12 repelling beads joined by 16 springs

Classical beads a to l move in a plane. Each of the springs ab, ae, bc, bl, cd, ci, ck, de, ef, fg, fj, fl, gh, gk, hi, ij has the energy r²/2, and each of the 66 pairs of beads adds −ln r, r being their distance. Springs can cross. Enclose the lowest energy E₀.

Bounds are rounded outwards (lower ones down, upper ones up), the best c down, and energies in other dimensions up. Unless stated otherwise, gaps come from the printed bounds.

For any w > 0, −ln r ≥ m(w) − wr²/2 with m = (1 + ln w)/2, and equality at w = 1/r². Giving each pair a weight w leaves Σ m(w) plus a quadratic form in the positions, with the matrix Ω = L − L(w), where L is the springs' graph Laplacian and L(w) that of the weights. So Ω ⪰ 0 proves E₀ ≥ Σ m(w).

Equal weights. The degrees are 2, 3, 4, 2, 3, 4, 3, 2, 3, 2, 2, 2, and det(λ − L) = λ(λ − 2)²(λ − 4)(λ² − 5λ + 3)(λ² − 5λ + 5)(λ² − 7λ + 7)(λ² − 7λ + 9). Its lowest nonzero root, 0.6972, must cover the eigenvalue 12w of L(w), so w = 0.0581 and E₀ ≥ −60.91.

Paths. There are 16, 30, 19, 1 pairs at graph distances D = 1, 2, 3, 4. Try w = c/D². By Cauchy–Schwarz a pair's r² is at most D times the sum of r² along a shortest path, so it loads each spring there by c/D, shared equally among such paths. The loads, divided by c, are
bc ci ef fg: 1 + 5/2 + (23/4)/3 + (1/2)/4 = 5.5417
cd ck fj fl: 1 + 4/2 + (15/4)/3 = 4.25
bl de gk ij: 1 + 3/2 + (11/4)/3 = 3.4167
ab ae gh hi: 1 + 3/2 + 2/3 + (1/2)/4 = 3.2917
Loads up to 1 keep Ω ⪰ 0, so c ≈ 0.1805. The unrounded c gives m ≈ −0.3561, −1.0493, −1.4548, −1.7424 and E₀ ≥ −66.57. Testing Ω directly allows c = 0.283, for −51.72.

Free weights. E is convex in the Gram matrix of the beads, so its minimum in 11 dimensions is easy to find, and its unrounded distances give the best w, here rounded down.
pairs | D | r | w | m | r in 2D
ab ae gh hi | 1 | 1.669 | 0.358 | −0.0136 | 1.61
bc ci ef fg | 1 | 2.682 | 0.139 | −0.4866 | 2.82
bl de gk ij | 1 | 1.634 | 0.374 | 0.0083 | 1.48
cd ck fj fl | 1 | 1.962 | 0.259 | −0.1755 | 1.94
ac af ch fh | 2 | 3.813 | 0.0687 | −0.8390 | 3.87
ad al hj hk | 2 | 2.844 | 0.123 | −0.5478 | 2.94
bd el gj ik | 2 | 2.678 | 0.139 | −0.4866 | 2.79
be gi | 2 | 1.741 | 0.329 | −0.0558 | 1.40
bf ce cg fi | 2 | 2.583 | 0.149 | −0.4519 | 2.32
bi eg | 2 | 4.771 | 0.0439 | −1.0629 | 4.61
bk di ej gl | 2 | 4.158 | 0.0578 | −0.9254 | 4.76
cj cl df fk | 2 | 3.303 | 0.0916 | −0.6952 | 3.35
dk jl | 2 | 3.804 | 0.0691 | −0.8361 | 3.22
ag ai bh eh | 3 | 5.937 | 0.0283 | −1.2824 | 6.10
aj ak dh hl | 3 | 5.553 | 0.0324 | −1.2148 | 5.73
bg ei | 3 | 4.454 | 0.0504 | −0.9939 | 4.82
bj dg ek il | 3 | 4.505 | 0.0492 | −1.0059 | 4.13
cf | 3 | 2.218 | 0.203 | −0.2973 | 1.86
dj kl | 3 | 4.457 | 0.0503 | −0.9949 | 5.14
dl jk | 3 | 3.858 | 0.0671 | −0.8508 | 4.01
ah | 4 | 7.297 | 0.0187 | −1.4896 | 7.51
Ω has the diagonal 0.761, 1.282, 2.382, 0.688, 1.282, 2.382, 1.282, 0.761, 1.282, 0.688, 0.688, 0.688, and exact elimination finds only the positive pivots 0.761, 0.740, 1.51, 0.429, 0.186, 0.357, 0.614, 0.03, 0.04, 0.004, 0.002. So E₀ ≥ −43.85. Weights of 14 digits (<0.01 s) give −43.78, and with the best of 150 descents in 2D,
−43.78 ≤ E₀ ≤ −43.31.

Relative to the spring energy, which the virial theorem fixes at 33, the gap is 53% with equal weights, 70% with paths, 25% with the best c and 1.4% with free weights. The relaxed optimum spans 3 dimensions (numerically), with Σx² = 56.1, 12.7, 7.72 along its principal axes. The trial has Σx² = 59.8, 19.8. Of the gap, from unrounded values, 1.4% is the quadratic form Ω, and the tangents lose 98.6%, led by the rows of be (18.5%), bk (17.4%) and dk (10.8%). The best energies found in 1D (−32.89) and in 3D (−43.77) obey the same bound.